Which orbitals give the best lower bound from a few operators: one Be–H σ bond and one unpaired electron of CH₃O···H···BeH with H1 2.25 Å from O and 1.29 Å from Be

The reacting complex CH₃O···H···BeH, with H1 2.25 Å from O and 1.29 Å from Be, in a straight line. We keep 3 electrons in 3 atom-centred combinations of ROHF/6-31G orbitals of the doublet, and freeze the other 20. They are 1 = s(H1), 2 = sp(Be→H1), 3 = p(O).

Let a_p and b_p remove an up and a down electron from orbital p, and E_pq = a_p†a_q + b_p†b_q. Then H = Σ h_pq E_pq + ½ Σ (pq|rs) (E_pq E_rs − δ_qr E_ps) is defined by these rounded integrals, with h_pq = h_qp and (pq|rs) = (qp|rs) = (rs|pq). Any others are set to zero. That can drop small repulsion integrals. With that and the rounding, this H is only a model of the active space. Energies are in millihartree.
h11 = −1039, h22 = −693, h33 = −1020, h12 = −371, h13 = −39, h23 = 4
(11|11) = 904, (11|22) = 418, (11|33) = 249, (22|22) = 445, (22|33) = 171, (33|33) = 783
(12|12) = 12
(11|12) = −19, (11|13) = −2, (22|12) = 15, (22|23) = −3, (33|12) = 2, (33|13) = −10, (33|23) = 2

E₀ is the lowest energy of this finite-basis H for 3 electrons with total spin 1/2. ⟨H⟩ is linear in the moments γ_pq = ⟨E_pq⟩ and Γ(pq|rs) = ⟨E_pq E_rs⟩ − δ_qr γ_ps, the spin-free one- and two-electron reduced density matrices (RDMs). As H is real, we can take the state to be real, with γ_pq = γ_qp and Γ(pq|rs) = Γ(rs|pq) = Γ(qp|sr). Minimizing ⟨H⟩ over all values of the moments that meet a chosen set of necessary conditions is a semidefinite program, and gives a lower bound (the variational 2-RDM method, or bootstrap).

Our operators are the excitations E_pq, the triplet excitations M_pq = √6 b_p†a_q, the singlet pairs S_pq = b_q a_p + b_p a_q, the triplet pairs T_pq = √6 a_q a_p, the hole pairs S† and T†, and c_p = √2 a_p and c†. The square roots only clear fractions. Averaging a state over all directions of its spin leaves γ and Γ unchanged, so we always do so, for trial states too. Then γ and Γ determine the averages of our operators' products. Normal ordering gives
⟨E_pq†E_rs⟩ = δ_pr γ_qs + Γ(qp|rs)
⟨M_pq†M_rs⟩ = 3δ_pr γ_qs − Γ(qp|rs) − 2Γ(qs|rp)
⟨S_pq†S_rs⟩ = Γ(pr|qs) + Γ(ps|qr)
For holes, add 2δ_pq w_rs + 2δ_rs w_pq − δ_ps w_rq − δ_rq w_ps to each Γ(pq|rs), where w = δ − γ.

The N-representability conditions that we impose are:
- Sum rules, two for the number of electrons and one for the total spin: Σ γ_pp = 3, Σ_r Γ(pq|rr) = 2γ_pq and Σ Γ(pq|qp) = 0.
- Box bounds: 0 ≤ γ_pp ≤ 2, 0 ≤ Γ(pp|qq) ≤ 4, and any other γ is within ±1 and Γ within ±2.
- ⟨A†A⟩ ≥ 0 for each single operator A above.
- The square O†O has ⟨O†O⟩ ≥ 0 for every real combination O of the operators in a chosen basis, so that their moment matrix ⟨A†B⟩ is positive semidefinite. It has a block for each type of operator, and the constant 1 counts as type E. Complete blocks give the P (S, T), Q (S†, T†) and G (E, M) conditions.

This H is small enough to diagonalize, so we do that first. To make a trial state, we take the main kets of the exact lowest state, and optimize and round their amplitudes. This trial state, which we don't normalize, gives an upper bound. In its kets, pq creates the singlet pair a_p†b_q† + a_q†b_p†, pp creates a_p†b_p†, and a lone p creates a_p†.
ψ = 500|12 3⟩ + 464|11 3⟩ + 384|22 3⟩ − 51|33 1⟩ − 46|33 2⟩ − 19|11 2⟩ + 17|22 1⟩ − 6|13 2⟩
Its energy is U ≈ −2533.012, and its correlation energy, counted from the determinant of its most occupied natural orbitals, is 11.2. The orbitals hold 1.08, 0.92 and 1.00 electrons. By the gap we mean U minus the lower bound, and by a gain or loss a rise or fall of the lower bound. We also solve with complete blocks beforehand, and use that bound and E₀ to judge our progress and decide when to stop.

We start with an empty basis. The bound is then −2974.

A complete block is the same condition in any orbitals, but a few operators are not, and nor are the box bounds. We add up to 16 operators in these orbitals, and then start again in localized orbitals that span the same space. To set that budget, we made a first run in each set of orbitals, not shown here. Each could go past 16 operators while its gap was still large, but had to stop once it had 28 or more. They added 16 and 15 respectively. We took the smallest number, but at least 16. At each step we look for single operators or small groups that would rule out the current minimizer, and shortlist them, mainly by cheap estimates that use ψ. We try each candidate by solving again, and keep the one that raises the bound most per operator. Those that we show or work through are picked afterwards: the winner, and a sample that favours large gains and violations. Choices are made before rounding, and ties or very near ties are broken arbitrarily. Gains, losses and computed bounds follow from the rounded gaps, so a very small gain or loss shows as zero. Moments, matrix entries, weights and other diagnostics are each rounded from unrounded values, so they can disagree in the last digits, or show as zero when small. Numbers are computed in floating point unless they are called proved. Proved bounds are rounded outwards, and the windows between them come from the printed numbers, as do percentages. By the minimizer we mean the optimal moments, taken near their analytic centre if they aren't unique.

In tables, O combines the new operators, and perhaps some already in the basis, so that its square has a negative average at the minimizer.

Steps 1 to 4, showing only what we keep:
step | gap | add | O | ⟨O†O⟩ | in ψ | gain
1 | 441 | S11, S12 | S11 − S12 | −8.0 | 0.01 | 136
2 | 305 | S22 | S11 + S22 | −8.0 | 3.3 | 24
3 | 281.0 | M11, M12 | M12 − 0.8 M11 | −0.88 | 0.004 | 91.7
4 | 189.3 | M21 | M12 − 0.8 M11 − 0.7 M21 | −1.9 | 0.65 | 24.9

The dual solution is a certificate: it writes ⟨H⟩ as the bound plus nonnegative terms, such as weighted squares. A term's slack is its value in ψ, so the slacks add up to the gap and show where the bound, or ψ, falls short. In a tight certificate, an operator's square can therefore have a large weight only if the operator nearly annihilates ψ. A certificate's split into squares isn't unique, so squares that we quote in different places can come from different splits.

Step 5. The gap is 164.4. We try 22 candidates, and show 7.
Slack in each block or other part of the certificate, leaving out any that rounds to zero: box bounds 149, single operators 15.
Terms with most slack, taking at most one from each block: 82(1 − γ13) has 76; 18(2 − Γ(13|33)) has 35.
The off-diagonal moments that lower the minimizer's energy most, relative to ψ, are γ13 = 1 (0.07 in ψ; coefficient −78 in ⟨H⟩, counting every term with this moment), Γ(13|33) = 2 (0.05 in ψ; coefficient −20 in ⟨H⟩) and Γ(22|23) = 2 (0.01 in ψ; coefficient −6 in ⟨H⟩).
add | O | ⟨O†O⟩ | in ψ | gain
E31, E33 | E31 − 0.9 E33 | −4.1 | 1.1 | 40.1
M22 | M22 − 0.6 M21 | −2.1 | 0.35 | 13.7
M22, M23 | M22 + 0.9 M23 | −14 | 3.2 | 41.3
M22, M23, M32 | M22 + 0.8 M23 + 0.5 M32 | −19 | 3.2 | 84.0
M31 | M31 + 0.9 M11 | −7.8 | 2.8 | 7.3
M32 | M12 − M32 | −4.4 | 2.6 | 0.0
S13†, S33† | S33† − 0.8 S13† | −2.6 | 0.36 | 19.7
We keep M22, M23 and M32. The operator M22 − 0.9 M21 takes an electron from the antibonding combination of sp(Be→H1) and s(H1), φ2 − 0.9φ1 (where φ_p is orbital p), which holds only 0.016 electrons. So its square averages to only 0.053 in ψ, against 1.7 for M22 alone. The new certificate has M22 in the square of M12 − 0.75 M21 + 0.75 M22 − 0.69 M11 + …, with weight 88, and its cross terms with M22 supply −297 of the coefficient −742 of γ12 in ⟨H⟩.

Step 6. The gap is 80.4. We try 22 candidates, and show 8.
Slack by part: box bounds 44, single operators 8, M 27, S 1.
Terms with most slack: 16(2 − Γ(13|33)) has 31; the square of M21 − 0.8 M23 + 0.32 M12 − 0.21 M32 + … with weight 13 has 21; 4.0(2 − Γ(11|23)) has 8.
Off the diagonal, the energy is lowered most by γ13 = 0.85 (0.07 in ψ; coefficient −78 in ⟨H⟩), Γ(13|33) = 2 (0.05 in ψ; coefficient −20 in ⟨H⟩) and Γ(12|21) = 0.21 (0.58 in ψ; coefficient 12 in ⟨H⟩).
add | O | ⟨O†O⟩ | in ψ | gain
E21, E23 | E23 − 0.8 E21 | −3.5 | 1.5 | 4.6
E31, E33 | E33 − 0.9 E31 | −3.0 | 1.2 | 26.3
M13 | M13 + 0.8 M22 | −3.8 | 2.4 | 23.5
M13, M33 | M13 + 0.8 M33 | −7.3 | 3.0 | 64.2
M31 | M31 + 0.9 M21 | −3.9 | 2.7 | 8.8
M31, M33 | M31 + 0.7 M21 + 0.6 M33 | −7.1 | 3.4 | 41.5
S13†, S33† | S33† − 0.8 S13† | −2.8 | 0.36 | 17.7
T12, T13 | T12 − 0.9 T13 | −3.4 | 1.4 | 5.0
We keep M13 and M33. The new certificate has M33 in the square of M12 + 0.91 M21 − 0.57 M23 − 0.19 M33 + …, with weight 39.

If a square averages to −v at the minimizer, forcing it up to zero should raise the bound by about kv²/2, where k is its stiffness. A new operator often gains more than that, since it allows other squares too. One extra solve gives the stiffness of every square: 1/k = gᵀ(∇²Φ)⁻¹g, where g is the gradient of that average with respect to the independent moments, and Φ = −μ Σ log det is the interior-point solver's barrier, summed over the blocks and scalar inequalities, at the central path's point with μ = gap/200. These estimates can be a poor guide, so we leave them out at steps where box bounds account for much of the gap, and out of a step's table, or its set of worked examples, if that has an estimate far above the gap.

Step 7. The gap is 16.17. We try 22 candidates, and show 9.
(a) The minimizer has Γ(23|23) = 0.42 (0.00 in ψ; coefficient 0 in ⟨H⟩) and Γ(13|23) = −0.37 (0.00 in ψ; coefficient 0 in ⟨H⟩). For A = M32, B = M31 and C = M23,
⟨A†A⟩ = 3γ22 − 2Γ(22|33) − Γ(23|32) = 1.34
⟨A†B⟩ = 3γ12 − 2Γ(12|33) − Γ(13|32) = 1.48, ⟨B†B⟩ = 3γ11 − 2Γ(11|33) − Γ(13|31) = 1.60
⟨A†C⟩ = −3Γ(23|23) = −1.25, ⟨B†C⟩ = −3Γ(13|23) = 1.11, ⟨C†C⟩ = 3γ33 − 2Γ(22|33) − Γ(23|32) = 1.60
So O = A − 0.9B + 0.8C has ⟨O†O⟩ = −2.6, against 1.1 in ψ.
Adding M31 would give the enlarged matrix the lowest eigenvalue −1.5, whose eigenvector's square has stiffness 6.5, which suggests a gain of 7.3. It gains 10.58.
(b) The minimizer has Γ(23|23) = 0.42 (0.00 in ψ; coefficient 0 in ⟨H⟩), Γ(13|23) = −0.37 (0.00 in ψ; coefficient 0 in ⟨H⟩), γ11 = 1.09, γ12 = 0.96, γ22 = 0.91, γ33 = 1, Γ(13|31) = −0.53, Γ(13|32) = −0.56 and Γ(23|32) = −0.41. For O = E32 − 0.9 E23 − 0.9 E31,
⟨O†O⟩ = [γ22 + Γ(23|32)] + 0.81[γ33 + Γ(23|32)] + 0.81[γ11 + Γ(13|31)] − 1.8Γ(23|23) − 1.8[γ12 + Γ(13|32)] + 1.62Γ(13|23) = 0.50 + 0.48 + 0.45 − 0.76 − 0.72 − 0.60 = −0.65, against 0.45 in ψ.
Adding E23, E31 and E32 would give eigenvalue −0.25 and stiffness 55, so we expect 1.7. They gain 0.98.
(c) The minimizer has Γ(22|22) = 0.33 and Γ(33|33) = 0. For O = S33 − 0.7 S22,
⟨O†O⟩ = 2Γ(33|33) + 0.98Γ(22|22) − 2.8Γ(23|23) = 0.00 + 0.32 − 1.18 = −0.86, against 0.36 in ψ.
Adding S33 would give eigenvalue −1.1 and stiffness 4.6, so we expect 2.8. It gains 3.63.
Gains from other candidates: E11, E13 and E23 → 8.38; S13 → 7.06; S13† and S33† → 1.08; S22† and S33† → 3.75; T12, T13 and T23 → 6.43; T12†, T13† and T23† → 5.77.
We keep M31, which moves an electron from s(H1) to p(O) and flips its spin. The operator M31 − 1.1 M32 takes an electron from the antibonding combination of s(H1) and sp(Be→H1), φ1 − 1.1φ2, which holds only 0.016 electrons. So its square averages to only 0.055 in ψ, against 1.6 for M31 alone. The new certificate has M31 in the square of M32 − 0.99 M31 − 0.42 M21 − 0.16 M11 + …, with weight 17.

Step 8. The gap is 5.59. We try 21 candidates, and show 6.
Terms with most slack: the square of M23 + 0.99 M13 − 0.97 M21 − 0.58 M12 + … with weight 19 has 1.9; 47Γ(33|33) has 0.5.
Off the diagonal, the energy is lowered most by γ13 = 0.14 (0.07 in ψ; coefficient −78 in ⟨H⟩), Γ(13|33) = 0.088 (0.054 in ψ; coefficient −20 in ⟨H⟩), Γ(12|12) = 0.386 (0.408 in ψ; coefficient 12 in ⟨H⟩) and Γ(12|22) = 0.434 (0.442 in ψ; coefficient 30 in ⟨H⟩).
add | lowest eigenvector of the enlarged matrix | eigenvalue −v | eigenvector's square in ψ | k | kv²/2 | gain
E13, E23 | 0.7 E13 + 0.7 E23 | −0.0042 | 0.013 | 7700 | 0.07 | 0.08
S13, S33 | S33 − 0.3 S13 + 0.09 S22 − 0.05 S11 | −0.051 | 0.0038 | 2300 | 3.0 | 4.27
S23, S33 | 0.9 S33 − 0.3 S23 − 0.03 S11 + 0.03 S22 + … | −0.058 | 0.0057 | 2100 | 3.5 | 4.28
S33 | 0.8 S33 − 0.5 S11 + 0.4 S22 + 0.1 S12 | −0.021 | 0.0078 | 4200 | 0.93 | 1.38
S11†, S22†, S23† | 0.8 S11† − 0.6 S22† − 0.2 S23† | −0.023 | 0.0047 | 5800 | 1.5 | 2.39
T12†, T23† | T12† − 0.2 T23† | −0.024 | 0.0066 | 2200 | 0.63 | 0.37
We keep S23 and S33. To see why S33 and S23 go together, note that S33|33 1⟩ = −2 S23|12 3⟩. These kets have amplitudes −51 and 500 in ψ, so they cancel in S33 − 0.2 S23. Its square averages to 0.00037 in ψ, against 0.022 for S33 alone. The new certificate has S23 in the square of S33 + 0.79 S11 − 0.63 S22 − 0.35 S23 + …, with weight 59.

Step 9. The gap is 1.306. We try 10 candidates, and show 6.
Terms with most slack: the square of S33† with weight 147 has 0.44; the square of S11 − 0.8 S22 − 0.3 S12 − 0.16 S23 + … with weight 93 has 0.42; the square of M21 − 0.59 M22 + 0.4 M12 + 0.31 M31 + … with weight 31 has 0.23.
(a) The minimizer has Γ(13|33) = 0.067 (0.054 in ψ; coefficient −20 in ⟨H⟩), Γ(13|32) = −0.476 (−0.491 in ψ; coefficient 0 in ⟨H⟩), Γ(11|33) = 1.080, Γ(12|33) = 0.980, Γ(13|31) = −0.522, Γ(22|33) = 0.920, Γ(23|32) = −0.471, Γ(23|33) = 0.047 and Γ(33|33) = 0.010. For O = S33 − 0.7 S13 + 0.6 S23,
⟨O†O⟩ = 2Γ(33|33) + 0.49[Γ(11|33) + Γ(13|31)] + 0.36[Γ(22|33) + Γ(23|32)] − 2.8Γ(13|33) + 2.4Γ(23|33) − 0.84[Γ(12|33) + Γ(13|32)] = 0.020 + 0.273 + 0.162 − 0.188 + 0.113 − 0.423 = −0.043, against 0.0078 in ψ.
Adding S13 would give eigenvalue −0.024 and stiffness 780, so we expect 0.22. It gains 0.314.
(b) The minimizer has Γ(11|12) = 0.5310 (0.5343 in ψ; coefficient −38 in ⟨H⟩) and Γ(11|11) = 0.4904 (0.4934 in ψ). For A = S11† and B = S12†,
⟨A†A⟩ = 4 − 4γ11 + 2Γ(11|11) = 0.6769
⟨A†B⟩ = −2γ12 + 2Γ(11|12) = −0.8885, ⟨B†B⟩ = 2 − γ11 − γ22 + Γ(11|22) + Γ(12|21) = 1.1618
So O = A + 0.76B has ⟨O†O⟩ = −0.0026, against 0.0047 in ψ.
Adding S11† and S12† would give eigenvalue −0.0016 and stiffness 8600, so we expect 0.011. They gain 0.011.
(c) The minimizer has Γ(13|32) = −0.476 (−0.491 in ψ; coefficient 0 in ⟨H⟩). For A = E32 and B = E31,
⟨A†A⟩ = γ22 + Γ(23|32) = 0.4477
⟨A†B⟩ = γ12 + Γ(13|32) = 0.4993, ⟨B†B⟩ = γ11 + Γ(13|31) = 0.5545
So O = A − 0.9B has ⟨O†O⟩ = −0.0019, against 0.015 in ψ.
Adding E31 and E32 would give eigenvalue −0.0011 and stiffness 540, so we expect less than 0.001. They gain 0.000.
Gains from other candidates: S13† and S33† → 0.809; S23† and S33† → 0.680; T12† and T23† → 0.042.
We keep S13† and S33†. Note that S33†|11 2⟩ = 2 S13†|12 3⟩. These kets have amplitudes −19 and 500 in ψ, so they cancel in S33† + 0.076 S13†. Its square averages to 0.000029 in ψ, against 0.0030 for S33† alone. The new certificate has S13† in the square of S33† + 0.06 S13†, with weight 171, and its cross terms with S13† supply −43 of the coefficient −78 of γ13 in ⟨H⟩.

With 16 operators added, the bound is −2533.509 and the gap is 0.497.

The sum-of-squares certificate for the conditions that we chose, rounded to rational numbers and verified in exact arithmetic, proves E₀ ≥ −2533.510. These are some of its main squares:
weight | operator | slack
116 | M12 + 0.61 M22 − 0.5 M11 − 0.38 M21 + … | 0.19
84 | S11 − 0.75 S22 − 0.35 S12 − 0.1 S23 | 0.04
62 | M21 − 0.54 M22 + 0.38 M11 + 0.25 M31 + … | 0.18
The operator M12 − 0.9 M11 takes an electron from the antibonding combination of sp(Be→H1) and s(H1), φ2 − 0.9φ1, which holds only 0.016 electrons. So its square averages to only 0.034 in ψ, against 1.0 for M12 alone.

With the trial state, we have proved −2533.510 ≤ E₀ ≤ −2533.012, a window of 0.498, or 4.4% of ψ's correlation energy. Our earlier diagonalization gave E₀ ≈ −2533.014, so the lower bound is off by 0.496 and the upper by 0.002.

Now take localized orbitals. In terms of the first set of orbitals χ, they are:
1 = σ(H1–Be) ≈ 0.73χ1 + 0.68χ2 + 0.08χ3
2 = p(O) ≈ −0.07χ2 + χ3
3 = σ*(H1–Be) ≈ 0.68χ1 − 0.73χ2
The integrals are rounded afresh, so E₀ may change a little:
h11 = −1252, h22 = −1018, h33 = −482, h12 = −12, h13 = −145, h23 = −3
(11|11) = 565, (11|22) = 220, (11|33) = 534, (22|22) = 776, (22|33) = 208, (33|33) = 543
(12|12) = 6, (13|13) = 129, (23|23) = 2
(11|12) = −26, (11|13) = 107, (22|12) = 39, (22|13) = 37, (22|23) = −27, (33|12) = −24, (33|13) = 123
(12|23) = −2, (13|23) = −9

As before, we first diagonalize H, solve with complete blocks, and make a trial state:
ψ = 100|11 2⟩ − 9|33 2⟩
Its energy is U ≈ −2533.997, and its correlation energy, counted from its first ket, is 11.0. The orbitals hold 1.98, 1.00 and 0.02 electrons.

With the same starting basis, the bound is −3861.

Steps 1 to 6, showing only what we keep:
step | gap | add | O | ⟨O†O⟩ | in ψ | gain
1 | 1327 | S12†, S22†, S23† | S12† + 0.9 S22† − 0.7 S23† | −20 | 0.5 | 562
2 | 765 | S11†, S33† | S11† + S22† + 0.7 S33† | −17 | 1.5 | 290
3 | 475 | S13† | S13† − S22† | −8.0 | 0 | 203
4 | 271.5 | S13, S33 | S13 + S33 | −4.8 | 0.03 | 187.8
5 | 83.7 | S12 | S13 − 0.6 S12 | −0.85 | 0.36 | 53.7
6 | 30.0 | S23 | S23 − S33 | −4.4 | 0.04 | 19.6

Step 7. The gap is 10.40. We try 22 candidates, and show 9.
Terms with most slack: the square of S13 − 0.17 S12 + 0.11 S33 − 0.04 S23 with weight 184 has 5.1; the square of S11† − 0.75 S22† − 0.62 S12† − 0.44 S13† + … with weight 64 has 1.5.
(a) The minimizer has γ11 = 1.971 (1.984 in ψ) and Γ(11|23) = 0.15 (0.00 in ψ; coefficient 0 in ⟨H⟩). For A = M11 and B = M32,
⟨A†A⟩ = 3γ11 − 3Γ(11|11) = 0
⟨A†B⟩ = −Γ(11|23) − 2Γ(12|31) = −0.19, ⟨B†B⟩ = 3γ22 − 2Γ(22|33) − Γ(23|32) = 2.95
So O = A + 0.06B has ⟨O†O⟩ = −0.012, against 0.011 in ψ.
Adding M11 and M32 would give eigenvalue −0.012 and stiffness 24000, so we expect 1.7. They gain 1.36.
(b) The minimizer has Γ(33|33) = 0.002 (0.016 in ψ), Γ(13|13) = −0.24 (−0.18 in ψ; coefficient 129 in ⟨H⟩) and Γ(11|11) = 1.97. For O = S33 + 0.1 S11,
⟨O†O⟩ = 2Γ(33|33) + 0.02Γ(11|11) + 0.4Γ(13|13) = 0.004 + 0.039 − 0.096 = −0.053, against 0.0004 in ψ.
Adding S11 would give eigenvalue −0.092 and stiffness 780, so we expect 3.3. It gains 5.18.
(c) The minimizer has Γ(11|23) = 0.15 (0.00 in ψ; coefficient 0 in ⟨H⟩), γ11 = 1.97, γ33 = 0.03, Γ(12|31) = 0.022, Γ(22|33) = 0.04 and Γ(23|32) = −0.03. For O = M11 + 0.9 M23,
⟨O†O⟩ = [3γ11 − 3Γ(11|11)] + 0.81[3γ33 − 2Γ(22|33) − Γ(23|32)] − 1.8[Γ(11|23) + 2Γ(12|31)] = 0.00 + 0.03 − 0.35 = −0.32, against 0.020 in ψ.
Adding M11 and M23 would give eigenvalue −0.17 and stiffness 500, so we expect 7.2. They gain 5.93.
Gains from other candidates: E11, E22 and E23 → 5.64; E12 and E13 → 4.79; E22 and E23 → 3.92; M11 and M31 → 1.10; S22 → 5.26; T12† and T13† → 5.60.
We keep S22, which takes a singlet pair from p(O).

Step 8. The gap is 5.14. We try 22 candidates, and show 6.
Slack by part: single operators 0.4, S 2.4, S† 2.3.
Terms with most slack: the square of S33 + 0.75 S13 − 0.05 S12 − 0.04 S23 + … with weight 59 has 2.1; the square of S11† − 0.41 S12† − 0.3 S13† + 0.14 S33† + … with weight 113 has 1.6.
add | eigenvector | −v | in ψ | k | kv²/2 | gain
E13, E31 | E13 + 0.1 E31 | −0.014 | 0.0020 | 31000 | 3.0 | 1.72
E21, E23 | E23 + 0.09 E21 | −0.0080 | 0.016 | 5900 | 0.19 | 0.28
M13, M31 | M13 − 0.1 M31 | −0.043 | 0.0061 | 3900 | 3.6 | 3.37
S11 | 0.9 S33 + 0.5 S13 + 0.1 S11 + … | −0.074 | 0.013 | 1300 | 3.6 | 4.60
T12†, T13† | 0.9 T12† + 0.4 T13† | −0.013 | 0.019 | 4100 | 0.35 | 0.35
T12†, T13†, T23† | T12† + 0.3 T13† + 0.06 T23† | −0.021 | 0.031 | 4200 | 0.93 | 0.79
We keep S11, which takes a singlet pair from σ(H1–Be). Note that S33|33 2⟩ = S11|11 2⟩. These kets have amplitudes −9 and 100 in ψ, so they cancel in S33 + 0.09 S11. Its square averages to 0 in ψ, against 0.032 for S33 alone. The new certificate has S11 in the square of S33 + 0.12 S13 + 0.09 S11 + …, with weight 274, and its cross terms with S11 supply 95 of the coefficient 129 of Γ(13|13) in ⟨H⟩.

Step 9. The gap is 0.539. We try 15 candidates, and show 6.
add | eigenvector | −v | in ψ | k | kv²/2 | gain
M11, M21 | M11 + 0.01 M21 | −0.00026 | 0.00027 | 95000 | 0.003 | 0.004
M12, M13, M31 | M13 − 0.1 M12 − 0.09 M31 | −0.00043 | 0.00039 | 100000 | 0.009 | 0.011
M13, M22, M31 | M13 − 0.09 M31 + 0.05 M22 | −0.0082 | 0.0082 | 37000 | 1.2 | 0.292
M32, M33 | M33 − 0.012 M32 | −0.00042 | 0.00042 | 310000 | 0.027 | 0.038
T12, T13 | T13 − 0.012 T12 | −0.00026 | 0.00040 | 420000 | 0.014 | 0.018
T13†, T23† | T13† + 0.009 T23† | −0.00026 | 0.00026 | 150000 | 0.005 | 0.013
We keep M13, M22 and M31. Note that M13|33 2⟩ = −M31|11 2⟩. These kets have amplitudes −9 and 100 in ψ, so they cancel in M13 − 0.09 M31. Its square averages to 0 in ψ, against 0.048 for M13 alone. The new certificate has M31 in the square of M13 − 0.09 M31 + …, with weight 97, and its cross terms with M31 supply 50 of the coefficient 129 of Γ(13|13) in ⟨H⟩.

With 15 operators added, the bound is −2534.244 and the gap is 0.247. We stop here, because little is left to gain in this way.

The sum-of-squares certificate for the conditions that we chose, rounded to rational numbers and verified in exact arithmetic, proves E₀ ≥ −2534.244. These are some of its main squares:
weight | operator | slack
197 | S33 + 0.2 S13 + 0.09 S11 + … | 0.097
97 | M13 − 0.09 M31 + … | 0.048
19 | S11† − 0.3 S12† + 0.09 S33† + … | 0.015

With the trial state, we have proved −2534.244 ≤ E₀ ≤ −2533.997, a window of 0.247, or 2.2% of ψ's correlation energy. Our earlier diagonalization gave E₀ ≈ −2534.160, so the lower bound is off by 0.084 and the upper by 0.163.

Each set of orbitals has its own trial state, and complete blocks would leave them gaps of 0.028 and 0.185. So to compare them, we give how far each gap is above that:
operators added, at most | atom-centred orbitals | localized orbitals
0 | 441 | 1327
3 | 281.0 | 765
6 | 164.4 | 271.3
10 | 80.4 | 10.21
13 | 5.56 | 0.354
16 | 0.469 | 0.062
The search in localized orbitals stopped at 15 operators, so its column can't improve beyond that.